A particle in a polyiamond of eight triangles

▼A ▲B ▼C ▲D
▲E ▼F ▲G ▼H

These equilateral triangles of side 1 are joined along their common edges. Bound the lowest eigenvalue λ₁ of the continuum −∇² with hard walls. Where is the particle?

Bounds are rounded outwards (lower ones down, upper ones up), and the tabulated levels μ are rounded down. Gaps come from the printed bounds.

The area is 2√3, so Faber–Krahn gives λ₁ ≥ 5.244. Along the three lattice directions, chord lengths ℓ are at most (2, 2, 2) in B, C, D, F, G and H; (2, 2, 1) in A and E. Each chord costs at least π²/ℓ², |∇ψ|² is 2/3 of the three squared derivatives' sum, and no triangle has a smaller Σ1/ℓ² than the first, so λ₁ ≥ (2π²/3)(1/4 + 1/4 + 1/4) ≥ 4.934.

Crouzeix–Raviart functions are linear on each triangle and match only at edge midpoints. Their lowest level μ obeys μu = 16u − 4s, where s sums u over the other edges of an edge's two triangles. By Collatz–Wielandt, the largest s/u for any positive u on the 8 inner edges bounds μ from below:

edge | u | s | s/u ≤
AB | 26 | 30 + 41 = 71 | 2.731
BC | 30 | 26 + 41 + 15 = 82 | 2.734
BF | 41 | 26 + 30 + 26 + 30 = 112 | 2.732
CD | 15 | 30 + 11 = 41 | 2.734
DH | 11 | 15 + 15 = 30 | 2.728
EF | 26 | 41 + 30 = 71 | 2.731
FG | 30 | 41 + 26 + 15 = 82 | 2.734
GH | 15 | 11 + 30 = 41 | 2.734

So μ ≥ 16 − 4×41/15 = 76/15, from BC, CD, FG and GH. Liu's bound 1/λ₁ ≤ 1/μ + (0.1893h)² allows for what such functions miss on triangles of side h. With h = 1 it gives λ₁ ≥ 4.288. From above, take a continuous piecewise linear ψ with these values on the lattice with h = 1/2, where dots lie on the wall:

 ·   ·   ·   ·   ·
   ·   6  11   9   ·
     ·  13  16   9   ·
   ·   6  11   9   ·
 ·   ·   ·   ·   ·

With Σψ² = 982 and Σψψ′ = 1926 over neighbouring pairs, λ₁ ≤ 32(2946 − 1926)/(2946 + 1926) ≤ 6.700. On finer meshes, the same two methods give:

h | edges | μ | lower | upper | gap/upper | time
1/2 | 40 | 5.750 | 5.468 | 6.695 | 18% | 20 ms
1/4 | 176 | 5.940 | 5.862 | 6.206 | 5.5% | 20 ms
1/8 | 736 | 5.9989 | 5.978 | 6.075 | 1.6% | 40 ms
1/16 | 3008 | 6.0167 | 6.011 | 6.039 | 0.46% | 0.2 s (also bounding λ₂ to λ₅)

Given λ₂ ≥ 13.9 from the last mesh, Lehmann–Goerisch with 633 quartic functions narrows this to 6.024732 ≤ λ₁ ≤ 6.024777.

From the largest down, the probabilities in the best trial state, and in brackets those of the Crouzeix–Raviart eigenvector at h = 1 (both uncertified), are B 23.9% (30.1%), F 23.9% (30.1%), C 13.8% (10.4%), G 13.8% (10.4%), D 11.0% (3.2%), H 11.0% (3.2%), A 1.3% (6.3%) and E 1.3% (6.3%).